A ring of 25 squares around 2/5 of a flux quantum

· A B C · · ·
D E F G H I ·
J K L M N O P
Q R ○ S T · ·
U V W X Y · ·

A flux f = 2/5 threads the hole ○, and the lettered unit squares are field-free, with Neumann walls. Bound the lowest eigenvalue λ₁ of the continuum magnetic Laplacian.

Bounds, including those on the difference between two levels, are rounded outwards (lower ones down, upper ones up). Gaps and that difference come from the printed bounds.

For an upper bound, let ψ have constant modulus, and let its phase change only across the strips from the hole to the outside: W of length 1; QR and ST of length 2; BFL of length 3. They add like resistors, to Σ1/length = 7/3, so λ₁ ≤ (4π/5)²/(25×7/3) ≤ 0.109.

From below, split ψ into its means on the squares and a remainder, which costs at least π². That gives 1/λ₁ ≤ 1/a + 1/π², where a is the lowest level of the squares' graph Laplacian, with the phase 4π/5 on VW. Less 0.0361, that matrix has these Gaussian pivots:

square | neighbours | diagonal | pivot
A | B E | 1.9639 | 1.964
B | A C F | 2.9639 | 2.455
C | B G | 1.9639 | 1.557
D | E J | 1.9639 | 1.964
E | A D F K | 3.9639 | 2.812
F | B E G L | 3.9639 | 2.884
G | C F H M | 3.9639 | 2.710
H | G I N | 2.9639 | 2.595
I | H O | 1.9639 | 1.579
J | D K Q | 2.9639 | 2.337
K | E J L R | 3.9639 | 2.863
L | F K M | 2.9639 | 1.966
M | G L N S | 3.9639 | 2.710
N | H M O T | 3.9639 | 2.901
O | I N P | 2.9639 | 1.735
P | O | 0.9639 | 0.387
Q | J R U | 2.9639 | 2.362
R | K Q V | 2.9639 | 1.724
S | M T X | 2.9639 | 2.376
T | N S Y | 2.9639 | 1.517
U | Q V | 1.9639 | 1.330
V | R U W | 2.9639 | 0.959
W | V X | 1.9639 | 0.921
X | S W Y | 2.9639 | 1.569
Y | T X | 1.9639 | 0.0016

All 25 are positive, so a > 0.0361 and λ₁ ≥ 0.0359. On Crouzeix–Raviart triangles of diameter h:

h | edges | Liu's bound | linear Ritz | gap/Ritz | time
1 | 164 | 0.0390 | 0.0481 | 19% | 20 ms
1/2 | 628 | 0.0413 | 0.0450 | 8.2% | 40 ms
1/4 | 2456 | 0.0423 | 0.0438 | 3.4% | 80 ms
1/8 | 9712 | 0.04274 | 0.04332 | 1.3% | 0.6 s

Given Liu's bound on a higher level, Lehmann–Goerisch with quartic elements encloses two.

f | graph bound | given | λ₁ | λ₂ | strips' bound
1/12 | 0.00193 | λ₃ ≥ 0.399 | 0.002332 to 0.002333 | 0.2368 to 0.2369 | π²/2100 ≤ 0.00470
1/6 | 0.00762 | λ₃ ≥ 0.407 | 0.009142 to 0.009144 | 0.2199 to 0.2201 | π²/525 ≤ 0.0188
1/4 | 0.0164 | λ₃ ≥ 0.416 | 0.01979 to 0.01980 | 0.1975 to 0.1976 | 3π²/700 ≤ 0.0423
1/3 | 0.0274 | λ₃ ≥ 0.423 | 0.03285 to 0.03286 | 0.1743 to 0.1744 | 4π²/525 ≤ 0.0752
2/5 | 0.0359 | λ₃ ≥ 0.427 | 0.04302 to 0.04303 | 0.1583 to 0.1585 | 48π²/4375 ≤ 0.109
5/12 | 0.0377 | λ₃ ≥ 0.428 | 0.04518 to 0.04519 | 0.1552 to 0.1553 | π²/84 ≤ 0.118
1/2 | 0.0424 | λ₃ ≥ 0.429 | 0.05075 to 0.05076 | 0.1472 to 0.1474 | 3π²/175 ≤ 0.170

At f = 1/2 they avoid crossing by 0.0964 to 0.0967, and the lower quartic state has these probabilities, in percent and uncertified:

  · 5.4 5.6 5.9   ·   ·   ·
4.3 4.7 5.1 5.5 5.8 6.3   ·
3.5 3.7 4.3 4.6 5.1 6.1 6.7
2.3 1.9   ○ 3.0 3.7   ·   ·
1.5 0.7 0.2 1.5 2.6   ·   ·